The order of the levels of a harmonic trap with a Gaussian plug

In the continuum in three dimensions, H = −½∇² + V(r) (ħ = 1, unit mass), with V(r) = r²/2 + 5e^(−0.5r²). A level's label starts with its number of radial nodes plus one. In what order do the lowest levels come, and how short a proof does each step have?

Bounds are rounded outwards (lower ones down, upper ones up), and each staircase's heights away from the curve that it bounds, sometimes with an extra margin. Gaps between levels come from the printed numbers.

At a fixed energy ε, the reduced radial function obeys w″ = Qw, with Q = ℓ(ℓ + 1)/r² + 2(V − ε). By Sturm's theorem its zeros count the sector's levels below ε, and raising Q can only remove zeros. So a staircase above Q can prove that one level is below ε, and a staircase below Q that the next is above. The table lists consecutive levels from a validated integration, with the running number of states, not counting spin. It then gives the uncertified kinetic energy, the gap to the next level, between the middles of their intervals and relative to the lower one's kinetic energy, a separating ε, and the fewest steps found for the two staircases, with at most 60 each and round radii.

level | E between | states | ⟨T⟩ | gap | ε | steps
1s | 3.4611 and 3.4612 | 1 | 0.430 | 90% | 3.7 | 10 + 13
1p | 3.8468 and 3.8469 | 4 | 0.813 | 72% | 4.1 | 13 + 5
1d | 4.432 and 4.433 | 9 | 1.30 | 54% | 4.8 | 10 + 9
2s | 5.1367 and 5.1368 | 10 | 1.35 | 0.75% | – | none found
1f | 5.1468 and 5.1469 | 17 | 1.83 | 31% | 5.4 | 14 + 14
2p | 5.713 and 5.714 | 20 | 1.86 | 13% | 5.83 | 49 + 19
1g | 5.947 and 5.948 | 29 | 2.39 | 19% | 6.1 | 21 + 15
2d | 6.406 and 6.407 | 34 | 2.38 | 17% | 6.6 | 31 + 10
1h | 6.808 and 6.809 | 45 | 2.95 | – | – | –

Two of these pairs of staircases are written out below. On a step of height ±k², let a be k times its length. Then y = w′/w becomes k(y + k tanh a)/(k + y tanh a) for +k², and k(y − k tan a)/(k + y tan a) for −k². w starts at zero, and the last step adds a zero if it's entered with y < −k. A wall is an infinitely high step, which starts w at zero or ends the count. Each row gives the radius where a step ends, its height (proved in interval arithmetic), a, the new y and the zeros so far. The proof itself uses unrounded a and y.

For 1d < 4.8, Q = 6/r² − 9.6 + r² + 10e^(−0.5r²), and a staircase above Q must give at least one zero:
r | height | a | y | zeros
0.78 | wall | – | ∞ | 0
1.2 | 8.25 | 1.206 | 3.437 | 0
1.5 | 0.88 | 0.2814 | 1.843 | 0
1.75 | −1.43 | 0.2990 | 0.9996 | 0
2.35 | −2.35 | 0.9198 | −0.5457 | 0
2.6 | −1.61 | 0.3172 | −1.120 | 0
2.9 | −0.32 | 0.1697 | −1.843 | 0
3.3 | 1.89 | 0.5499 | −3.508 | 0
4.3 | 9.22 | 3.036 | 3.237 | 1
∞ | wall | – | – | 1

For 2s > 4.8, Q = −9.6 + r² + 10e^(−0.5r²), and a staircase below Q must give at most one zero:
r | height | a | y | zeros
0.74 | −1.45 | 0.8911 | 0.9732 | 0
1 | −2.54 | 0.4144 | 0.2146 | 0
1.25 | −3.46 | 0.4650 | −0.6794 | 0
2.4 | −4.39 | 2.410 | 0.9320 | 1
2.65 | −3.28 | 0.4528 | 0.04073 | 1
2.9 | −2.28 | 0.3775 | −0.5521 | 1
3.2 | −1.05 | 0.3074 | −1.058 | 1
3.6 | 0.69 | 0.3323 | −1.339 | 1
∞ | 3.37 | – | k ≈ 1.836 | 1

For 1f < 5.4, Q = 12/r² − 10.8 + r² + 10e^(−0.5r²), and a staircase above Q must give at least one zero:
r | height | a | y | zeros
0.81 | wall | – | ∞ | 0
1.15 | 15.35 | 1.332 | 4.505 | 0
1.4 | 4.76 | 0.5454 | 2.758 | 0
1.6 | 1.04 | 0.2040 | 1.919 | 0
1.75 | −0.77 | 0.1316 | 1.398 | 0
1.95 | −1.65 | 0.2569 | 0.8248 | 0
2.45 | −2.3 | 0.7583 | −0.4037 | 0
2.6 | −1.92 | 0.2078 | −0.7415 | 0
2.8 | −1.23 | 0.2218 | −1.168 | 0
3 | −0.35 | 0.1183 | −1.617 | 0
3.2 | 0.68 | 0.1649 | −2.182 | 0
3.5 | 2.46 | 0.4705 | −3.835 | 0
4.4 | 9.19 | 2.728 | 3.261 | 1
∞ | wall | – | – | 1

For 2p > 5.4, Q = 2/r² − 10.8 + r² + 10e^(−0.5r²), and a staircase below Q must give at most one zero:
r | height | a | y | zeros
0.53 | 5.29 | 1.219 | 2.740 | 0
0.76 | 0.73 | 0.1965 | 1.791 | 0
0.93 | −1.14 | 0.1815 | 1.220 | 0
1.1 | −2.48 | 0.2677 | 0.6498 | 0
1.25 | −3.38 | 0.2758 | 0.1177 | 0
1.45 | −4.26 | 0.4128 | −0.7671 | 0
2.45 | −5 | 2.236 | 1.449 | 1
2.65 | −3.97 | 0.3985 | 0.4673 | 1
2.85 | −3.2 | 0.3578 | −0.1836 | 1
3 | −2.26 | 0.2255 | −0.5436 | 1
3.2 | −1.47 | 0.2425 | −0.9488 | 1
3.4 | −0.31 | 0.1114 | −1.249 | 1
3.8 | 0.96 | 0.3919 | −1.685 | 1
∞ | 3.78 | – | k ≈ 1.944 | 1